Mean-field theory and entanglement in the XY model on two triangles that share a side

Each site has a spin ½ with Pauli matrices X, Y, Z, and a string is a product of these. Is the lowest energy of a product of single-site states also a lower bound on the lowest eigenvalue E₀?
  (a) H = −2X₁X₂ + X₁X₃ + X₂X₃ + X₂X₄ − 2X₃X₄ − 2Y₁Y₂ − 2Y₁Y₃ − 2Y₂Y₃ − 2Y₂Y₄ − 2Y₃Y₄
  (b) H = −2X₁X₂ − 2X₁X₃ − 2X₂X₃ − 2X₂X₄ − 2X₃X₄ − 3Y₁Y₂ − 3Y₁Y₃ − 3Y₂Y₃ − 3Y₂Y₄ − 3Y₃Y₄

Bounds are rounded outwards (lower ones down, upper ones up). Percentages come from the rounded numbers as printed.

(a) Such a product, with Bloch vectors (xᵢ, yᵢ, zᵢ), has the energy E = −2x₁x₂ + x₁x₃ + x₂x₃ + x₂x₄ − 2x₃x₄ − 2y₁y₂ − 2y₁y₃ − 2y₂y₃ − 2y₂y₄ − 2y₃y₄. Each vector has length at most 1, so with one Lagrange multiplier for each site,
  L = 4(x₁² + y₁²) + 6(x₂² + y₂²) + 6(x₃² + y₃²) + 4(x₄² + y₄²) ≤ 20,
and completing the squares gives
  2E + L = (2y₁ − y₂ − y₃)² + (−y₂ − y₃ + 2y₄)² + 4(y₂ − y₃)² + (1/4)(4x₁ − 2x₂ + x₃)² + (1/4)(x₂ − 2x₃ + 4x₄)² + (1/76)(19x₂ + 8x₃)² + (297/76)x₃².
So every product of single-site states, and every mixture of them, has E ≥ −10.

Now allow entanglement, and start from the state with X₁X₂ = Y₁Y₂ = X₃X₄ = Y₃Y₄ = 1. With c = cos θ and s = sin θ, U = exp(iθG/2) has U†PU = cP + i·sPG if P anticommutes with G. Apply U in turn for
  G = X₁Z₂Y₄, c₁ = 3/5, s₁ = −4/5
  G = Y₁Z₂X₄, c₂ = 12/13, s₂ = −5/13
Only products of the fixed strings have nonzero means in the starting state, so ⟨X₁X₂⟩ = ⟨X₃X₄⟩ = c₁ = 3/5, ⟨X₁X₃⟩ = ⟨X₂X₄⟩ = s₂ = −5/13, ⟨X₂X₃⟩ = c₁s₂ = −3/13, ⟨Y₁Y₂⟩ = ⟨Y₃Y₄⟩ = c₂ = 12/13, ⟨Y₁Y₃⟩ = ⟨Y₂Y₄⟩ = −s₁ = 4/5, ⟨Y₂Y₃⟩ = −s₁c₂ = 48/65. This gives ⟨H⟩ = −2·(3/5) − 5/13 − 3/13 − 5/13 − 2·(3/5) − 2·(12/13) − 2·(4/5) − 2·(48/65) − 2·(4/5) − 2·(12/13) = −153/13 ≤ −11.7692. That is 18% deeper than the bound on products. So mean-field theory gives no lower bound, and every ground state is entangled.

On any set of mutually anticommuting strings P, Σ⟨P⟩² ≤ 1, because the operator Σ⟨P⟩P has the mean Σ⟨P⟩² and squares to that same number. These inequalities can be added with weights. The weighted sets
  1 × {X₁X₃, Y₁Y₂}
  2 × {X₂X₃, Y₁Y₂}
  3 × {X₁X₂, Y₁Y₃}
  2 × {X₁X₂, Y₂Y₃}
  1 × {X₃X₄, Y₂Y₃}
  3 × {X₃X₄, Y₂Y₄}
  1 × {X₁X₃, Y₃Y₄}
  2 × {X₂X₄, Y₃Y₄}
add up to 5⟨X₁X₂⟩² + 2⟨X₁X₃⟩² + 2⟨X₂X₃⟩² + 2⟨X₂X₄⟩² + 4⟨X₃X₄⟩² + 3⟨Y₁Y₂⟩² + 3⟨Y₁Y₃⟩² + 3⟨Y₂Y₃⟩² + 3⟨Y₂Y₄⟩² + 3⟨Y₃Y₄⟩² ≤ 15. By Cauchy–Schwarz, with each squared coupling divided by its coefficient in that sum,
  ⟨H⟩² ≤ 15·(4/5 + 1/2 + 1/2 + 1/2 + 4/4 + 4/3 + 4/3 + 4/3 + 4/3 + 4/3) = 299/2,
so all states have ⟨H⟩ ≥ −√598/2 ≥ −12.2271.

Hence −12.2271 ≤ E₀ ≤ −11.7692, a gap of 3.9% of the trial energy's depth below the spectrum's mean (at 0). Numerically (uncertified) E₀ ≈ −11.8502, so the lower bound has 82% of the slack.

(b) Here E = −2x₁x₂ − 2x₁x₃ − 2x₂x₃ − 2x₂x₄ − 2x₃x₄ − 3y₁y₂ − 3y₁y₃ − 3y₂y₃ − 3y₂y₄ − 3y₃y₄. With
  L = 6(x₁² + y₁²) + 9(x₂² + y₂²) + 9(x₃² + y₃²) + 6(x₄² + y₄²) ≤ 30,
we have
  2E + L = (3/2)(2y₁ − y₂ − y₃)² + (3/2)(−y₂ − y₃ + 2y₄)² + 6(y₂ − y₃)² + (2/3)(3x₁ − x₂ − x₃)² + (2/3)(−x₂ − x₃ + 3x₄)² + (1/69)(23x₂ − 10x₃)² + (143/23)x₃².
So every product of single-site states has E ≥ −15.

Now allow entanglement, and start from the uniform mixture with Y₁Y₂ = Y₁Y₃ = Y₃Y₄ = 1. Apply U in turn for
  G = X₂Y₃Z₄, c₁ = 40/41, s₁ = 9/41
  G = Y₁Z₃X₄, c₂ = 24/25, s₂ = 7/25
  G = Z₁Y₂X₃, c₃ = 40/41, s₃ = 9/41
  G = Z₁X₂Y₃, c₄ = 24/25, s₄ = 7/25
Then ⟨X₁X₂⟩ = c₂s₄ = 168/625, ⟨X₁X₃⟩ = c₁s₃ = 360/1681, ⟨X₂X₃⟩ = s₁s₂c₃c₄ + c₁c₂s₃s₄ = 24192/210125, ⟨X₂X₄⟩ = s₁c₃ = 360/1681, ⟨X₃X₄⟩ = s₂c₄ = 168/625, ⟨Y₁Y₂⟩ = ⟨Y₃Y₄⟩ = c₁c₃ = 1600/1681, ⟨Y₁Y₃⟩ = ⟨Y₂Y₄⟩ = c₂c₄ = 576/625, ⟨Y₂Y₃⟩ = c₁c₂c₃c₄ + s₁s₂s₃s₄ = 925569/1050625. This gives ⟨H⟩ = −2·(168/625) − 2·(360/1681) − 2·(24192/210125) − 2·(360/1681) − 2·(168/625) − 3·(1600/1681) − 3·(576/625) − 3·(925569/1050625) − 3·(576/625) − 3·(1600/1681) ≤ −16.0454. That is 7.0% deeper than the bound on products, so the ground state is entangled.

The weighted sets
  1 × {X₁X₃, Y₁Y₂}
  1 × {X₂X₃, Y₁Y₃}
  1 × {X₁X₂, Y₂Y₃}
  1 × {X₃X₄, Y₂Y₄}
  1 × {X₂X₄, Y₃Y₄}
add up to ⟨X₁X₂⟩² + ⟨X₁X₃⟩² + ⟨X₂X₃⟩² + ⟨X₂X₄⟩² + ⟨X₃X₄⟩² + ⟨Y₁Y₂⟩² + ⟨Y₁Y₃⟩² + ⟨Y₂Y₃⟩² + ⟨Y₂Y₄⟩² + ⟨Y₃Y₄⟩² ≤ 5. By Cauchy–Schwarz,
  ⟨H⟩² ≤ 5·(4 + 4 + 4 + 4 + 4 + 9 + 9 + 9 + 9 + 9) = 325,
so all states have ⟨H⟩ ≥ −5√13 ≥ −18.0278.

Hence −18.0278 ≤ E₀ ≤ −16.0454, a gap of 12% of the trial energy's depth below the spectrum's mean (at 0). Numerically E₀ ≈ −17.3183, so the upper bound has 64% of the slack.